(A + E)⊗e pseudo-Jahn–Teller model with a state-dependent frequency: fourth level of a sector

A level |s⟩ (σz = −1) and two degenerate levels |i⟩ (σz = +1) are mixed by two degenerate vibrations aᵢ. Their number of quanta, N = Σaᵢ†aᵢ, has no cut-off, and in units of one quantum
H = N + 1.5σz + 0.5σzN + 0.4Σᵢ(|s⟩⟨i| + |i⟩⟨s|)(aᵢ + aᵢ†).
Enclose the fourth-lowest eigenvalue E among the states that H connects to |s⟩ with no quanta.

Bounds are rounded outwards (lower ones down, upper ones up). Gaps and percentage errors come from the printed numbers.

Rotations and reflections leave one state for each N: (Σaᵢ†²)ʲ on the starting state for N = 2j, and Σaᵢ†|i⟩⟨s| on that for N = 2j+1. Raising an |s⟩ state gives Σaᵢaᵢ† = N + 2 as the squared norm, and lowering it gives N. In this chain d(n) = ⟨n|H|n⟩ and β(n) = ⟨n−1|H|n⟩², counting sites from 0.
d(2j) = 2j − 1.5 − 0.5(2j) = j − 1.5, β(2j) = 0.16(2j).
d(2j+1) = (2j+1) + 1.5 + 0.5(2j+1) = 3j + 3, β(2j+1) = 0.16(2j+2).
Thus d = −1.5, 3, −0.5, 6, 0.5, 9, 1.5, 12, … and β = 0, 0.32, 0.32, 0.64, 0.64, 0.96, 0.96, 1.28, ….

For any weight q > 0, a link can lower the energy by at most qψ(n)² + (β/q)ψ(n−1)², by a completed square. So H ≥ diag R, with R(n) = d(n) − q(n) − β(n+1)/q(n+1) and q(0) = 0. For the tail, q(2j) = 0.125(2j) and q(2j+1) = 2j+2 give
R(2j) = j − 1.5 − 0.125(2j) − 0.16 = 0.75j − 1.66,
R(2j+1) = 3j + 3 − (2j+2) − 1.28 = j − 0.28.
Beyond site 9, R(n) ≥ R(10) = 2.09 ≥ x = 1.257, so there the pivots of H − x, eliminated inwards by p(n) = d(n) − x − β(n+1)/p(n+1), are at least q(n). From q(10) = 1.25, rounding down:
p(9): 13.743 − 1.6/1.25 → 12.463
p(8): 1.243 − 1.6/12.463 → 1.114
p(7): 10.743 − 1.28/1.114 → 9.593
p(6): 0.243 − 1.28/9.593 → 0.109
p(5): 7.743 − 0.96/0.109 → −1.065
p(4): −0.757 + 0.96/1.065 → 0.144
p(3): 4.743 − 0.64/0.144 → 0.298
p(2): −1.757 − 0.64/0.298 → −3.905
p(1): 1.743 + 0.32/3.905 → 1.824
p(0): −2.757 − 0.32/1.824 → −2.933
With three negative pivots, Sylvester's law of inertia allows at most three levels below x, so E ≥ 1.257.

Cutting the chain after site 9 can only raise each level (Ritz). At x = 1.259, rounding up:
p(9): 13.741 → 13.741
p(8): 1.241 − 1.6/13.741 → 1.125
p(7): 10.741 − 1.28/1.125 → 9.604
p(6): 0.241 − 1.28/9.604 → 0.108
p(5): 7.741 − 0.96/0.108 → −1.147
p(4): −0.759 + 0.96/1.147 → 0.078
p(3): 4.741 − 0.64/0.078 → −3.464
p(2): −1.759 + 0.64/3.464 → −1.574
p(1): 1.741 + 0.32/1.574 → 1.945
p(0): −2.759 − 0.32/1.945 → −2.923
Four are negative, so E < 1.259.

Likewise, with more digits and enough sites to converge, for levels 1 to 5:
level | uncoupled | lower | upper
1 | −1.5 | −1.5753 | −1.5752
2 | −0.5 | −0.6836 | −0.6835
3 | 0.5 | 0.2784 | 0.2785
4 | 1.5 | 1.2578 | 1.2579
5 | 2.5 | 2.2447 | 2.2448
Levels 1 and 2 stay at least 0.891 apart.

Levels 3 to 5 have the mean spacing D ≈ 0.983. Each row is a separate certificate, whose pivots keep more digits than the worked ones.
last site kept | lower (pivots) | upper (chain cut there) | gap/D | time
3 | −0.16 (tail) | 6.10 | 6.4 | 3 ms
4 | 0.59 (tail) | 3.16 | 2.6 | 4 ms
6 | 1.23 | 1.39 | 0.16 | 3 ms
8 | 1.2573 | 1.2594 | 0.0021 | 3 ms
10 | 1.2578944 | 1.2579015 | 7.2e-6 | 4 ms
12 | 1.257896314 | 1.257896326 | 1.2e-8 | 5 ms
(tail): set by the least R further out.

The uncertified eigenvector's largest weight is 95% on site 6, with ⟨N⟩ ≈ 6.00 and ⟨σz⟩ ≈ −0.949. Second-order perturbation theory about site 6 gives 1.5 − 0.96/7.5 − 1.28/10.5 ≈ 1.2501, which is too low by 0.79% of D.